Choosing operators to bound an ionization energy: 6 electrons in 5 orbitals of formaldehyde oxide with its C–O2 bond stretched to 2.05 Å

Formaldehyde oxide (CH₂O₂, SMILES C=[O+][O-], with its heavy atoms numbered from the left), with its C–O2 bond stretched from 1.25 to 2.05 Å. Bond lengths in Å: C–H4 1.08. We keep 6 electrons in 5 localized RHF/cc-pVDZ orbitals, and freeze the other 18. Filled in the mean field: 1 = σ(C–H4), 2 = p(O2), 3 = sp(C). Empty: 4 = p(C), 5 = σ*(C–H4).

Let a_p and b_p remove an up and a down electron from orbital p, and E_pq = a_p†a_q + b_p†b_q. Then H = Σ h_pq E_pq + ½ Σ (pq|rs) (E_pq E_rs − δ_qr E_ps) is defined by these rounded integrals, with h_pq = h_qp and (pq|rs) = (qp|rs) = (rs|pq). Any others are set to zero. That can drop small repulsion integrals, apart from their mean field, which we add to h. With that and the rounding, this H is only a model of the active space. Energies are in millihartree.
h11 = −2699, h22 = −2469, h33 = −2607, h44 = −2346, h55 = −1807, h13 = −164, h15 = −235, h24 = −2, h35 = −39
(11|11) = 709, (11|22) = 208, (11|33) = 419, (11|44) = 497, (11|55) = 639, (22|22) = 809, (22|33) = 344, (22|44) = 252, (22|55) = 210, (33|33) = 599, (33|44) = 513, (33|55) = 425, (44|44) = 606, (44|55) = 484, (55|55) = 633
(13|13) = 21, (14|14) = 40, (15|15) = 152, (23|23) = 6, (24|24) = 9, (34|34) = 61, (35|35) = 27, (45|45) = 28
(11|13) = 28, (11|15) = 7, (11|24) = 22, (11|35) = 35, (22|13) = −5, (22|15) = 26, (22|24) = −61, (22|35) = −9, (33|13) = 23, (33|15) = 98, (33|24) = 15, (33|35) = −3, (44|13) = 23, (44|15) = 116, (44|24) = 28, (44|35) = 6, (55|13) = 20, (55|15) = −11, (55|24) = 21, (55|35) = 26
(12|14) = 2, (12|45) = 2, (13|15) = 11, (13|24) = 3, (13|35) = 19, (14|23) = 3, (14|25) = 2, (14|34) = 26, (14|45) = 29, (15|24) = 6, (15|35) = −6, (23|34) = 9, (23|45) = 2, (25|45) = 2, (34|45) = 19

Let E₁ be the lowest energy of this finite-basis H for 6 electrons with total spin 0 (sector 1), and E₂ that for 5 electrons with total spin 1/2 (sector 2), in the same orbitals. To bound E₂ − E₁ we need both energies from both sides. ⟨H⟩ is linear in the moments γ_pq = ⟨E_pq⟩ and Γ(pq|rs) = ⟨E_pq E_rs⟩ − δ_qr γ_ps, the spin-free one- and two-electron reduced density matrices (RDMs). As H is real, we can take the state to be real, with γ_pq = γ_qp and Γ(pq|rs) = Γ(rs|pq) = Γ(qp|sr). Minimizing ⟨H⟩ over all values of the moments that meet a chosen set of necessary conditions is a semidefinite program, and gives a lower bound (the variational 2-RDM method, or bootstrap).

Our operators are the excitations E_pq, the triplet excitations M_pq = √6 b_p†a_q, the singlet pairs S_pq = b_q a_p + b_p a_q, the triplet pairs T_pq = √6 a_q a_p, the hole pairs S† and T†, and c_p = √2 a_p and c†. The square roots only clear fractions. Averaging a state over all directions of its spin leaves γ and Γ unchanged, so we always do so, for trial states too. Then γ and Γ determine the averages of our operators' products. Normal ordering gives
⟨M_pq†M_rs⟩ = 3δ_pr γ_qs − Γ(qp|rs) − 2Γ(qs|rp)
⟨S_pq†S_rs⟩ = Γ(pr|qs) + Γ(ps|qr)

The N-representability conditions that we impose are:
- Sum rules, two for the number of electrons and one for the total spin: in sector 1, Σ γ_pp = 6, Σ_r Γ(pq|rr) = 5γ_pq and Σ_r Γ(pr|rq) = −γ_pq, and in sector 2, Σ γ_pp = 5, Σ_r Γ(pq|rr) = 4γ_pq and Σ Γ(pq|qp) = −4.
- Box bounds: 0 ≤ γ_pp ≤ 2, 0 ≤ Γ(pp|qq) ≤ 4, and any other γ is within ±1 and Γ within ±2.
- ⟨A†A⟩ ≥ 0 for each single operator A above.
- The square O†O has ⟨O†O⟩ ≥ 0 for every real combination O of the operators in a chosen basis, so that their moment matrix ⟨A†B⟩ is positive semidefinite. It has a block for each type of operator, and the constant 1 counts as type E. Complete blocks give the P (S, T), Q (S†, T†) and G (E, M) conditions.

This H is small enough to diagonalize, so we do that first. To make a trial state for each sector, we take the main kets of its exact lowest state, and optimize and round their amplitudes. Each trial state, which we don't normalize, gives an upper bound. In its kets, pq creates the singlet pair a_p†b_q† + a_q†b_p†, pp creates a_p†b_p†, and a lone p creates a_p†.
ψ₁ = 100|11 22 33⟩ − 13|11 22 44⟩ − 9|22 33 55⟩ − 3|22 33 44⟩ − |11 22 55⟩ + |13 22 44⟩ − |13 22 55⟩ + |22 44 55⟩
Its energy is U₁ ≈ −9626.558, and its correlation energy, counted from its first ket, is 24. The orbitals hold 1.98, 2.00, 1.97, 0.04 and 0.02 electrons, each rounded separately.

ψ₂ = 50|11 22 3⟩ − 20|22 33 1⟩ + 4|15 22 3⟩ + 4|22 44 1⟩ − 4|22 55 3⟩ − 2|11 23 4⟩ − 2|22 44 3⟩ − |11 22 5⟩ − |11 34 2⟩ − |24 33 1⟩
Its energy is U₂ ≈ −9172.654, and its correlation energy, counted from the determinant of its most occupied natural orbitals, is 16.1. The orbitals hold 1.84, 2.00, 1.13, 0.02 and 0.02 electrons, each rounded separately. We also solve each sector with complete blocks beforehand, and use those bounds and the exact energies to decide when to stop.

Each sector's gap is its U minus its lower bound, a gain is a rise of that bound, and the window on E₂ − E₁ is the sum of the two gaps. We use one basis for both sectors. We start with these operators in the basis:
Complete blocks: E, S†, T, T†
The bounds are then −9632.89 and −9190.66.

At each step we look for single operators or groups of up to three that would rule out either sector's minimizer, and shortlist them by cheap estimates that use the trial states. We try each candidate by solving both sectors again, and keep the one that narrows the window most per operator. Those that we show or work through are picked afterwards: the winner, the best for each sector alone, and a sample that favours the better ones. We give each with the lowest eigenvalue that its block would have at each sector's minimizer. It can gain only where that is negative. Choices are made before rounding, and ties or very near ties are broken arbitrarily. Gains, losses and computed bounds follow from the rounded gaps, so a very small gain or loss shows as zero. Moments, matrix entries, weights and other diagnostics are each rounded from unrounded values, so they can disagree in the last digits, or show as zero when small. Numbers are computed in floating point unless they are called proved. Proved bounds are rounded outwards, and their differences come from the printed numbers. By the minimizer we mean the optimal moments, taken near their analytic centre if they aren't unique.

The dual solution is a certificate: it writes ⟨H⟩ as the bound plus nonnegative terms, such as weighted squares. A term's slack is its value in ψ, so the slacks add up to the gap and show where the bound, or ψ, falls short. In a tight certificate, an operator's square can therefore have a large weight only if the operator nearly annihilates ψ. A certificate's split into squares isn't unique, so squares that we quote in different places can come from different splits.

Step 1. The gaps are 6.33 and 18.01. We try 15 candidates, and show 7.
Sector 2. Terms with most slack, taking at most one from each block: the square of E15 − 0.23 E11 − 0.22 E55 + 0.17 + … with weight 293 has 4.0; the square of S11† + 0.59 S13† + 0.47 S33† + 0.36 S22† + … with weight 48 has 2.8.
Sector 2. The off-diagonal moments that lower the minimizer's energy most, relative to ψ₂, are Γ(15|15) = −0.24 (−0.13 in ψ₂; coefficient 152 in ⟨H⟩, counting every term with this moment), Γ(34|34) = −0.23 (−0.05 in ψ₂; coefficient 61 in ⟨H⟩) and Γ(35|35) = −0.14 (0.00 in ψ₂; coefficient 27 in ⟨H⟩).
The minimizer in sector 2 has Γ(34|34) = −0.23 (−0.05 in ψ₂; coefficient 61 in ⟨H⟩), Γ(35|35) = −0.14 (0.00 in ψ₂; coefficient 27 in ⟨H⟩), Γ(33|33) = 0.23, Γ(44|44) = 0, Γ(45|45) = −0.02 and Γ(55|55) = 0. For O = S44 + 0.8 S33 + 0.6 S55,
⟨O†O⟩ = 2Γ(44|44) + 1.28Γ(33|33) + 0.72Γ(55|55) + 3.2Γ(34|34) + 2.4Γ(45|45) + 1.92Γ(35|35) = 0.00 + 0.29 + 0.00 − 0.74 − 0.05 − 0.27 = −0.77, against 0.22 in ψ₂.
add | eigenvalue in sector 1 | in sector 2 | gain in sector 1 | in sector 2
M15, M35, M51 | −0.045 | −0.072 | 1.50 | 2.83
M15, M51 | −0.034 | −0.069 | 1.13 | 2.78
S11, S55 | −0.043 | −0.064 | 1.25 | 2.94
S33, S44 | 0.024 | −0.29 | 0.00 | 3.97
S33, S44, S55 | −0.10 | −0.38 | 0.89 | 5.44
S33, S55 | −0.016 | −0.13 | 0.18 | 1.40
S44, S55 | −0.027 | −0.033 | 0.24 | 0.12
We keep S33, S44 and S55. To see why S44 and S33 go together, note that S44|22 44 1⟩ = S33|22 33 1⟩. These kets have amplitudes 4 and −20 in ψ₂, so they cancel in S44 + 0.2 S33. Its square averages to 0.0055 in ψ₂, against 0.027 for S44 alone. The new certificate in sector 2 has S33 in the square of S44 + 0.54 S55 + 0.33 S33, with weight 25, and its cross terms with S33 supply 33 of the coefficient 61 of Γ(34|34) in ⟨H⟩.

Step 2. The gaps are 5.44 and 12.57. We try 13 candidates, and show 5.
The minimizer in sector 2 has Γ(15|15) = −0.23 (−0.13 in ψ₂; coefficient 152 in ⟨H⟩), Γ(55|55) = 0.001 (0.011 in ψ₂) and Γ(11|11) = 1.69. For O = S55 + 0.1 S11,
⟨O†O⟩ = 2Γ(55|55) + 0.02Γ(11|11) + 0.4Γ(15|15) = 0.002 + 0.034 − 0.092 = −0.056, against 0.0014 in ψ₂.
add | eigenvalue 1 | eigenvalue 2 | gain 1 | gain 2
M11, M31, M55 | −0.0057 | −0.060 | 0.15 | 2.22
M13, M33 | −0.011 | 0.025 | 0.20 | 0.00
M15, M51, M53 | −0.031 | −0.068 | 1.04 | 2.21
S11 | −0.048 | −0.076 | 1.71 | 3.85
S15 | −0.014 | −0.018 | 0.07 | 0.75
We keep S11, which takes a singlet pair from σ(C–H4). Note that S55|22 55 3⟩ = S11|11 22 3⟩. These kets have amplitudes −4 and 50 in ψ₂, so they cancel in S55 + 0.08 S11. Its square averages to 0.00006 in ψ₂, against 0.021 for S55 alone. The new certificate in sector 2 has S11 in the square of S55 + 0.31 S44 + 0.13 S11 + 0.13 S33, with weight 63, and its cross terms with S11 supply 32 of the coefficient 152 of Γ(15|15) in ⟨H⟩.

Step 3. The gaps are 3.73 and 8.72. We try 13 candidates, and show 7.
Sector 1. Terms with most slack: the square of E15 − 0.52 E55 − 0.5 E13 + 0.82 + … with weight 119 has 1.0; the square of T34† + 0.29 T14† − 0.05 T23† + 0.04 T25† + … with weight 136 has 0.39; the square of S15† + 0.56 S13† + 0.54 S35† − 0.42 S33† + … with weight 23 has 0.39.
Sector 2. Terms with most slack: the square of T14† + 0.41 T34† + 0.24 T25† − 0.08 T12† + … with weight 55 has 2.4; the square of E15 + 0.24 E44 + 0.13 E33 − 0.15 + … with weight 341 has 2.0; the square of S11† + 0.52 S22† + 0.31 S15† + 0.28 S13† + … with weight 56 has 0.7.
The minimizer in sector 2 has Γ(33|33) = 0.259 (0.270 in ψ₂), Γ(13|33) = 0.342 (0.337 in ψ₂; coefficient 46 in ⟨H⟩), Γ(11|33) = 1.944 (1.964 in ψ₂), Γ(11|11) = 1.69, Γ(11|13) = 0.355, Γ(13|13) = 0.004 and Γ(13|31) = −0.961. For O = S33 − 0.8 S13 + 0.2 S11,
⟨O†O⟩ = 2Γ(33|33) + 0.64[Γ(11|33) + Γ(13|31)] + 0.08Γ(11|11) − 3.2Γ(13|33) + 0.8Γ(13|13) − 0.64Γ(11|13) = 0.518 + 0.629 + 0.135 − 1.094 + 0.003 − 0.227 = −0.036, against 0.0089 in ψ₂.
add | eigenvalue 1 | eigenvalue 2 | gain 1 | gain 2
M13, M31, M33 | −0.024 | 0.017 | 0.94 | 0.00
M13, M31, M55 | −0.023 | 0.023 | 0.81 | 0.00
M14, M34, M43 | −0.022 | 0.0030 | 0.40 | 0.00
M15, M51 | −0.0068 | −0.024 | 0.10 | 0.51
S13 | −0.016 | −0.074 | 0.54 | 0.57
S15 | −0.012 | −0.013 | 0.34 | 0.59
S22 | −0.00016 | −0.0011 | 0.01 | 0.04
We keep S13, which takes a singlet pair from σ(C–H4) and sp(C). Note that S33|22 33 1⟩ = −2 S13|11 22 3⟩. These kets have amplitudes −20 and 50 in ψ₂, so they cancel in S33 − 0.8 S13. Its square averages to 0.091 in ψ₂, against 0.54 for S33 alone. The new certificate in sector 2 has S13 in the square of S33 − 0.81 S13 + 0.77 S55 + 0.25 S11 + …, with weight 6.8.

Step 4. The gaps are 3.19 and 8.15. We try 12 candidates, and show 6.
Sector 2. Slack in each block or other part of the certificate, leaving out any that rounds to zero: single operators 0.1, E 4.2, S 0.4, S† 1.2, T 0.1, T† 2.2.
The minimizer in sector 2 has Γ(15|15) = −0.184 (−0.13 in ψ₂; coefficient 152 in ⟨H⟩), Γ(11|55) = 0.018 (0.011 in ψ₂), γ11 = 1.83, γ55 = 0.029 and Γ(15|51) = 0.016. For O = M15 − 0.1 M51,
⟨O†O⟩ = [3γ55 − 2Γ(11|55) − Γ(15|51)] + 0.01[3γ11 − 2Γ(11|55) − Γ(15|51)] + 0.6Γ(15|15) = 0.035 + 0.054 − 0.110 = −0.021, against 0.0064 in ψ₂.
add | eigenvalue 1 | eigenvalue 2 | gain 1 | gain 2
M11, M31, M51 | −0.00014 | −0.038 | 0.00 | 0.71
M13, M31, M33 | −0.019 | 0.021 | 0.63 | 0.00
M13, M55 | −0.0078 | 0.026 | 0.39 | 0.00
M15, M51 | −0.0041 | −0.021 | 0.03 | 0.41
S15 | −0.011 | −0.014 | 0.41 | 0.73
S22 | −0.00013 | −0.0010 | 0.00 | 0.03
We keep S15, which takes a singlet pair from σ(C–H4) and σ*(C–H4). Note that S15|15 22 3⟩ = S11|11 22 3⟩. These kets have amplitudes 4 and 50 in ψ₂, so they cancel in S15 − 0.08 S11. Its square averages to 0.00040 in ψ₂, against 0.022 for S15 alone. The new certificate in sector 2 has S15 in the square of S55 − 0.87 S15 − 0.22 S44 + 0.15 S11 + …, with weight 50, and its cross terms with S15 supply 39 of the coefficient 58 of Γ(14|54) in ⟨H⟩.

Step 5. The gaps are 2.783 and 7.42. We try 11 candidates, and show 6.
Sector 1. Terms with most slack: the square of E15 − 0.66 E13 − 0.4 E55 − 0.34 E11 + … with weight 53 has 0.6; the square of S15† − 0.46 S11† − 0.24 S33† + 0.21 S35† + … with weight 85 has 0.42.
Sector 1. Off the diagonal, the energy is lowered most by Γ(15|33) = −0.013 (0.000 in ψ₁; coefficient 196 in ⟨H⟩), γ35 = 0.030 (0.000 in ψ₁; coefficient −78 in ⟨H⟩), Γ(14|34) = −0.06 (−0.02 in ψ₁; coefficient 52 in ⟨H⟩) and Γ(15|15) = −0.191 (−0.178 in ψ₁; coefficient 152 in ⟨H⟩).
The minimizer in sector 1 has Γ(55|55) = 0.020 (0.017 in ψ₁) and Γ(15|53) = −0.0048 (−0.0019 in ψ₁; coefficient −12 in ⟨H⟩). For A = M55 and B = M13,
⟨A†A⟩ = 3γ55 − 3Γ(55|55) = 0
⟨A†B⟩ = −Γ(13|55) − 2Γ(15|53) = 0.0101, ⟨B†B⟩ = 3γ33 − 2Γ(11|33) − Γ(13|31) = 0.015
So O = A − 0.5B has ⟨O†O⟩ = −0.0064, against 0.013 in ψ₁.
add | eigenvalue 1 | eigenvalue 2 | gain 1 | gain 2
M11, M31, M51 | −0.00076 | −0.036 | 0.017 | 0.75
M13, M31, M33 | −0.020 | 0.017 | 0.523 | 0.00
M13, M55 | −0.0052 | 0.021 | 0.187 | 0.00
M15, M51 | 0.0019 | −0.016 | 0.000 | 0.30
S24 | 0 | −0.0027 | 0.000 | 0.03
S35 | −0.0047 | −0.021 | 0.121 | 0.35
We keep S35, which takes a singlet pair from sp(C) and σ*(C–H4). Since S35 takes an electron from the nearly empty σ*(C–H4), it nearly annihilates ψ₂, and its square averages to only 0.011 there. The new certificate in sector 2 has S35 in the square of S35 + 0.76 S44 + 0.66 S55 − 0.32 S15 + …, with weight 15, and its cross terms with S35 supply 39 of the coefficient 52 of Γ(35|55) in ⟨H⟩.

Step 6. The gaps are 2.662 and 7.07. We try 10 candidates, and show 6.
Sector 1. Slack by part: single operators 0.05, E 1.05, S 0.52, S† 0.72, T† 0.32.
The minimizer in sector 2 has Γ(11|11) = 1.694 (1.684 in ψ₂) and Γ(11|13) = 0.350 (0.338 in ψ₂; coefficient 56 in ⟨H⟩). For A = M11, B = M31 and C = M51,
⟨A†A⟩ = 3γ11 − 3Γ(11|11) = 0.429
⟨A†B⟩ = −3Γ(11|13) = −1.050, ⟨B†B⟩ = 3γ11 − 2Γ(11|33) − Γ(13|31) = 2.55
⟨A†C⟩ = −3Γ(11|15) = −0.42, ⟨B†C⟩ = −2Γ(11|35) − Γ(13|51) = −0.03, ⟨C†C⟩ = 3γ11 − 2Γ(11|55) − Γ(15|51) = 5.46
So O = A + 0.4B + 0.1C has ⟨O†O⟩ = −0.035, against 0.023 in ψ₂.
add | eigenvalue 1 | eigenvalue 2 | gain 1 | gain 2
M11, M13 | −0.0036 | 0.40 | 0.109 | 0.00
M11, M13, M31 | −0.013 | −0.0044 | 0.234 | 0.02
M11, M31, M51 | −0.00090 | −0.032 | 0.025 | 0.72
M13, M31, M33 | −0.019 | 0.019 | 0.501 | 0.00
M15, M51 | 0.0024 | −0.015 | 0.000 | 0.34
S22 | −0.00013 | −0.0011 | 0.001 | 0.04
We keep M11, M31 and M51.

Step 7. The gaps are 2.637 and 6.35. We try 18 candidates, and show 7.
The minimizer in sector 2 has Γ(55|55) = 0.016 (0.011 in ψ₂). For A = M55 and B = M51,
⟨A†A⟩ = 3γ55 − 3Γ(55|55) = 0.020
⟨A†B⟩ = 3γ15 − 3Γ(15|55) = 0.397, ⟨B†B⟩ = 3γ11 − 2Γ(11|55) − Γ(15|51) = 5.45
So O = A − 0.07B has ⟨O†O⟩ = −0.0089, against 0.0036 in ψ₂.
add | eigenvalue 1 | eigenvalue 2 | gain 1 | gain 2
M13, M33 | −0.020 | −0.015 | 0.546 | 0.50
M15 | −0.00061 | −0.017 | 0.018 | 0.40
M15, M24, M44 | −0.0050 | −0.039 | 0.097 | 0.94
M44 | −0.0015 | −0.00026 | 0.024 | 0.00
M55 | −0.0016 | −0.016 | 0.039 | 0.52
S14, S34, S45 | 0 | −0.019 | 0.000 | 0.56
S14, S45 | 0 | −0.012 | 0.000 | 0.45
We keep M55, which flips the spin in σ*(C–H4). The new certificate in sector 2 has M55 in the square of M11 + 0.92 M55 + 0.41 M31 + …, with weight 36.

Step 8. The gaps are 2.598 and 5.83. We try 14 candidates, and show 7.
Sector 2. Slack by part: single operators 0.1, E 3.1, M 0.8, S 0.4, S† 0.8, T 0.1, T† 0.5.
The minimizer in sector 1 has Γ(55|55) = 0.020 (0.017 in ψ₁). For A = M55 and B = M53,
⟨A†A⟩ = 3γ55 − 3Γ(55|55) = 0.0002
⟨A†B⟩ = 3γ35 − 3Γ(35|55) = 0.078, ⟨B†B⟩ = 3γ33 − 2Γ(33|55) − Γ(35|53) = 5.87
So O = A − 0.01B has ⟨O†O⟩ = −0.00077, against 0.00059 in ψ₁.
add | eigenvalue 1 | eigenvalue 2 | gain 1 | gain 2
M13 | −0.014 | −0.00039 | 0.320 | 0.03
M13, M33 | −0.020 | −0.015 | 0.543 | 0.35
M35 | −0.00053 | −0.0015 | 0.033 | 0.06
M53 | −0.0010 | −0.00056 | 0.061 | 0.04
S14, S45 | 0 | −0.011 | 0.000 | 0.41
S22 | −0.00012 | −0.0016 | 0.001 | 0.06
S24 | −0.000045 | −0.011 | 0.002 | 0.13
We keep M13 and M33. Since M13 puts an electron into the nearly full σ(C–H4), it nearly annihilates ψ₁, and its square averages to only 0.053 there. The new certificate in sector 1 has M13 in the square of M13 + 0.91 M33 + 0.47 M31 − 0.38 M11 + …, with weight 22, and its cross terms with M13 supply 50 of the coefficient 56 of Γ(11|13) in ⟨H⟩.

Step 9. The gaps are 2.055 and 5.48. We try 17 candidates, and show 7.
Sector 1. Terms with most slack: the square of M13 + 0.96 M33 + 0.48 M31 − 0.4 M55 + … with weight 20 has 0.8; the square of E15 + 0.35 E11 + 0.33 E55 − 1.25 + … with weight 130 has 0.25; the square of S11† + 0.78 S33† + 0.49 S13† − 0.34 S15† + … with weight 73 has 0.17.
Sector 1. Off the diagonal, the energy is lowered most by γ35 = 0.023 (0.000 in ψ₁; coefficient −78 in ⟨H⟩), Γ(15|15) = −0.189 (−0.178 in ψ₁; coefficient 152 in ⟨H⟩), Γ(14|34) = −0.043 (−0.020 in ψ₁; coefficient 52 in ⟨H⟩) and Γ(22|35) = 0.05 (0.00 in ψ₁; coefficient −18 in ⟨H⟩).
The minimizer in sector 2 has Γ(45|54) = −0.009 (0.000 in ψ₂; coefficient 28 in ⟨H⟩) and Γ(44|44) = 0.027 (0.013 in ψ₂). For A = M55, B = M44 and C = M51,
⟨A†A⟩ = 3γ55 − 3Γ(55|55) = 0.0319
⟨A†B⟩ = −Γ(44|55) − 2Γ(45|54) = 0.0092, ⟨B†B⟩ = 3γ44 − 3Γ(44|44) = 0.011
⟨A†C⟩ = 3γ15 − 3Γ(15|55) = 0.403, ⟨B†C⟩ = −2Γ(14|45) − Γ(15|44) = 0.025, ⟨C†C⟩ = 3γ11 − 2Γ(11|55) − Γ(15|51) = 5.45
So O = A − 0.6B − 0.07C has ⟨O†O⟩ = −0.0028, against 0.0065 in ψ₂.
add | eigenvalue 1 | eigenvalue 2 | gain 1 | gain 2
M15, M24, M44 | −0.0062 | −0.056 | 0.116 | 0.85
M15, M44 | −0.0054 | −0.024 | 0.083 | 0.56
M24 | −0.00051 | −0.0093 | 0.005 | 0.07
M24, M44 | −0.0012 | −0.044 | 0.029 | 0.48
M25, M41 | −0.000080 | 0 | 0.001 | 0.00
M35 | −0.0031 | −0.0048 | 0.090 | 0.24
M44 | −0.00081 | −0.011 | 0.024 | 0.20
We keep M35, which moves an electron from σ*(C–H4) to sp(C) and flips its spin. Note that M35|15 22 3⟩ = M31|11 22 3⟩. These kets have amplitudes 4 and 50 in ψ₂, so they cancel in M35 − 0.08 M31. Its square averages to 0.020 in ψ₂, against 0.033 for M35 alone. The new certificate in sector 2 has M35 in the square of M55 + 0.4 M35 − 0.31 M13 − 0.09 M11 − 0.07 M31 + …, with weight 59, and its cross terms with M35 supply 8.6 of the coefficient 22 of Γ(13|51) in ⟨H⟩.

Step 10. The gaps are 1.965 and 5.24. We try 15 candidates, and show 8.
The minimizer in sector 2 has Γ(11|55) = 0.0133 (0.0114 in ψ₂) and Γ(15|55) = −0.0116 (−0.0107 in ψ₂; coefficient −22 in ⟨H⟩). For A = M15, B = M55 and C = M51,
⟨A†A⟩ = 3γ55 − 2Γ(11|55) − Γ(15|51) = 0.0326
⟨A†B⟩ = −3Γ(15|55) = 0.0347, ⟨B†B⟩ = 3γ55 − 3Γ(55|55) = 0.035
⟨A†C⟩ = −3Γ(15|15) = 0.422, ⟨B†C⟩ = 3γ15 − 3Γ(15|55) = 0.405, ⟨C†C⟩ = 3γ11 − 2Γ(11|55) − Γ(15|51) = 5.46
So O = A − 0.5B − 0.04C has ⟨O†O⟩ = −0.0022, against 0.00095 in ψ₂.
add | eigenvalue 1 | eigenvalue 2 | gain 1 | gain 2
M14, M25, M41 | −0.00013 | 0 | 0.002 | 0.00
M15 | −0.0016 | −0.0041 | 0.028 | 0.11
M15, M24 | −0.0039 | −0.023 | 0.082 | 0.33
M15, M24, M53 | −0.0045 | −0.024 | 0.099 | 0.51
M15, M44 | −0.0021 | −0.020 | 0.056 | 0.61
M24, M44 | −0.0012 | −0.043 | 0.031 | 0.41
M42 | 0 | −0.000015 | 0.000 | 0.00
S24 | −0.000020 | −0.012 | 0.000 | 0.12
We keep M15 and M44.

With 16 operators added, the gaps are 1.909 and 4.63. We stop here, because little is left to gain in this way. Complete blocks would leave 1.838 and 3.73. This is what each of the earlier choices is now worth:
operators | loss in sector 1 if removed | in sector 2
S33, S44, S55 | 1.55 | 7.17
S11 | 1.10 | 1.02
S13 | 0.056 | 0.93
S15 | 0.103 | 0.35
S35 | 0.010 | 0.30
M11, M31, M51 | 0.470 | 1.81
M55 | 0.012 | 0.33
M13, M33 | 0.574 | 0.68
M35 | 0.063 | 0.29

The sum-of-squares certificate for the conditions that we chose, rounded to rational numbers and verified in exact arithmetic, proves E₁ ≥ −9628.468. These are some of its main squares:
weight | operator | slack
191 | S11† − 0.24 S15† + 0.12 S33† + 0.1 S55† + … | 0.10
119 | E15 + 0.39 E11 + 0.36 E55 − 1.37 + … | 0.28
113 | S55 + 0.1 S11 − 0.07 S35 + 0.07 S44 + … | 0.10
66 | S33† + 0.85 S13† + 0.31 S15† + 0.15 S44† + … | 0.08

The sum-of-squares certificate for the conditions that we chose, rounded to rational numbers and verified in exact arithmetic, proves E₂ ≥ −9177.29. These are some of its main squares:
weight | operator | slack
140 | E11 + 0.78 E55 + 0.53 E44 − 1.88 + … | 0.72
105 | S55 − 0.58 S15 + 0.3 S35 + 0.15 S11 + … | 0.12
40 | M55 + 0.41 M35 − 0.4 M13 − 0.39 M11 + … | 0.27
23 | M11 + 0.46 M13 + 0.42 M31 + 0.18 M33 + … | 0.51

With the trial states, we have proved −9628.47 ≤ E₁ ≤ −9626.55 and −9177.29 ≤ E₂ ≤ −9172.65, and so 449.26 ≤ E₂ − E₁ ≤ 455.82. In particular, sector 1 is the lower. This holds for this rounded H, and is not a bound for the real molecule. Our earlier diagonalization gave E₂ − E₁ ≈ 453.59.